Three lower bounds compared for a quartic-plus-sextic potential in two dimensions

(a) A particle in two dimensions has H = −∇² + V with V = 9r⁶ − 2r⁴ (ħ²/2m = 1). E₀ is its lowest energy. Bound E₀ by a solvable potential, by a factorization and by Temple's inequality.
(b) As in (a), with V = 9r⁶ − 4r⁴.

Bounds are rounded outwards (lower ones down, upper ones up), and energy variances are rounded up. Gaps, percentages and ratios of misses come from the rounded numbers as printed.

(a) The ground state has no node, so work among radial states. Here ∇²ψ = ψ″ + ψ′/r, with weight r.

The harmonic potential V₀ = 4r² has levels eₙ = 2(4n + 2). Since
  V − V₀ + 7/5 = 9r⁶ − 2r⁴ − 4r² + 7/5 = 9r²(r² − 1/2)² + 7(r² − 25/56)² + 11/2240 ≥ 0
min–max gives E₀ ≥ 4 − 7/5 = 13/5.

For real W(r), integrating ‖ψ′ + Wψ‖² by parts gives H = A†A + U, with A = d/dr + W and U = V + div W − W², where div W = W′ + W/r (it is enough to treat ψ that vanish near r = 0). As A†A ≥ 0, E₀ ≥ inf U, and a number lies under U if the difference can be written with no negative term. With W = kr³ + br² + ar, U = (9 − k²)r⁶ − 2bkr⁵ − (2ak + b² + 2)r⁴ − 2abr³ + (4k − a²)r² + 3br + 2a, and inf U is largest near a = 2.37, b = −1.34 and k = 2.81. For W = 27r³/10 − 5r²/4 + 47r/20,
  div W = 54r²/5 − 15r/4 + 47/10 and W² = 729r⁶/100 − 27r⁵/4 + 5701r⁴/400 − 47r³/8 + 2209r²/400
  U = 171r⁶/100 + 27r⁵/4 − 6501r⁴/400 + 47r³/8 + 2111r²/400 − 15r/4 + 47/10
  U − 61/15 = (r − 5/6)²[r(r − 1/3)²(171r/100 + 537/50) + (553/100)(r − 2/5)² + 73r/3750 + 17/625] + 293r³/15000 + 27r²/2000 ≥ 0
so E₀ ≥ 61/15 > 4.06.

Let E₁ be the next level in this sector. The harmonic potential V₀ = 16r² has levels eₙ = 4(4n + 2). Since
  V − V₀ + 10 = 9r⁶ − 2r⁴ − 16r² + 10 = 9r²(r² − 2/3)² + 10(r² − 1)² ≥ 0
min–max gives E₁ ≥ 24 − 10 = 14. If E₁ ≥ ρ, then (H − E₀)(H − ρ) ≥ 0, so a state of mean energy η < ρ and variance σ² gives Temple's bounds η − σ²/(ρ − η) ≤ E₀ ≤ η.

For ψ = (1 + 2r²)φ with φ = e^(−3r²), (H − 4)ψ = (18r⁸ + 5r⁶ − 74r⁴ + 28r²)φ. Averaging over the normalized φ², ⟨rⁿ⁺²⟩/⟨rⁿ⟩ = (n + 2)/12, so ⟨r²⟩ = 1/6, ⟨r⁴⟩ = 1/18, ⟨r⁶⟩ = 1/36, ⟨r⁸⟩ = 1/54, ⟨r¹⁰⟩ = 5/324, ⟨r¹²⟩ = 5/324, ⟨r¹⁴⟩ = 35/1944 and ⟨r¹⁶⟩ = 35/1458. Then
  ‖ψ‖² = ⟨4r⁴ + 4r² + 1⟩ = 2/9 + 2/3 + 1 = 17/9
  (ψ, (H − 4)ψ) = ⟨36r¹⁰ + 28r⁸ − 143r⁶ − 18r⁴ + 28r²⟩ = 5/9 + 14/27 − 143/36 − 1 + 14/3 = 83/108
  ‖(H − 4)ψ‖² = ⟨324r¹⁶ + 180r¹⁴ − 2639r¹² + 268r¹⁰ + 5756r⁸ − 4144r⁶ + 784r⁴⟩ = 70/9 + 175/54 − 13195/324 + 335/81 + 2878/27 − 1036/9 + 392/9 = 3067/324
so η = 4 + (83/108)/(17/9) = 899/204 and σ² = (3067/324)/(17/9) − (83/204)² < 4.85. Thus E₀ ≥ 899/204 − 4.85/(14 − 899/204) > 3.90.

So 4.06 ≤ E₀ ≤ 4.41, a gap of 8.4% of the zero-point energy (4.18). Numerically (uncertified) E₀ ≈ 4.163. On the same scale the lower bounds 2.60, 4.06 and 3.90 miss it by 37%, 2.5% and 6.3%, and the upper by 5.9%. Here the factorization comes 0.263/0.103 ≈ 2.6 times closer than Temple's inequality.

(b) The harmonic potential V₀ = 4r² has levels eₙ = 2(4n + 2). Since
  V − V₀ + 2 = 9r⁶ − 4r⁴ − 4r² + 2 = 9r²(r² − 2/3)² + 8(r² − 1/2)² ≥ 0
min–max gives E₀ ≥ 4 − 2 = 2.

With W = kr³ + br² + ar, U = (9 − k²)r⁶ − 2bkr⁵ − (2ak + b² + 4)r⁴ − 2abr³ + (4k − a²)r² + 3br + 2a, and inf U is largest near a = 2.25, b = −1.61 and k = 2.92. For W = 17r³/6 − 19r²/12 + 9r/4,
  div W = 34r²/3 − 19r/4 + 9/2 and W² = 289r⁶/36 − 323r⁵/36 + 2197r⁴/144 − 57r³/8 + 81r²/16
  U = 35r⁶/36 + 323r⁵/36 − 2773r⁴/144 + 57r³/8 + 301r²/48 − 19r/4 + 9/2
  U − 73/20 = (r − 2/5)²[r(r − 5/6)²(35r/36 + 307/27) + (1799/270)(r − 7/8)² + 19r/486 + 17825/791424] + (17161/687000)(r − 144/131)² ≥ 0
so E₀ ≥ 73/20 = 3.65.

The harmonic potential V₀ = 16r² has levels eₙ = 4(4n + 2). Since
  V − V₀ + 45/4 = 9r⁶ − 4r⁴ − 16r² + 45/4 = (r² − 1)²(9r² + 5) + 9(r² − 5/6)² ≥ 0
min–max gives E₁ ≥ 24 − 45/4 = 51/4.

For ψ = (1 + r²)φ with φ = e^(−5r²/2), (H − 4)ψ = (9r⁸ + 5r⁶ − 29r⁴ + r² + 2)φ. Averaging over the normalized φ², ⟨rⁿ⁺²⟩/⟨rⁿ⟩ = (n + 2)/10, so ⟨r²⟩ = 1/5, ⟨r⁴⟩ = 2/25, ⟨r⁶⟩ = 6/125, ⟨r⁸⟩ = 24/625, ⟨r¹⁰⟩ = 24/625, ⟨r¹²⟩ = 144/3125, ⟨r¹⁴⟩ = 1008/15625 and ⟨r¹⁶⟩ = 8064/78125. Then
  ‖ψ‖² = ⟨r⁴ + 2r² + 1⟩ = 2/25 + 2/5 + 1 = 37/25
  (ψ, (H − 4)ψ) = ⟨9r¹⁰ + 14r⁸ − 24r⁶ − 28r⁴ + 3r² + 2⟩ = 216/625 + 336/625 − 144/125 − 56/25 + 3/5 + 2 = 57/625
  ‖(H − 4)ψ‖² = ⟨81r¹⁶ + 90r¹⁴ − 497r¹² − 272r¹⁰ + 887r⁸ − 38r⁶ − 115r⁴ + 4r² + 4⟩ = 653184/78125 + 18144/3125 − 71568/3125 − 6528/625 + 21288/625 − 228/125 − 46/5 + 4/5 + 4 = 676334/78125
so η = 4 + (57/625)/(37/25) = 3757/925 and σ² = (676334/78125)/(37/25) − (57/925)² < 5.85. Thus E₀ ≥ 3757/925 − 5.85/(51/4 − 3757/925) > 3.38.

So 3.65 ≤ E₀ ≤ 4.07, a gap of 11% of the zero-point energy (3.88). Numerically (uncertified) E₀ ≈ 3.761. On the same scale the lower bounds 2.00, 3.65 and 3.38 miss it by 45%, 2.9% and 9.8%, and the upper by 8.0%. Here the factorization comes 0.381/0.111 ≈ 3.4 times closer than Temple's inequality.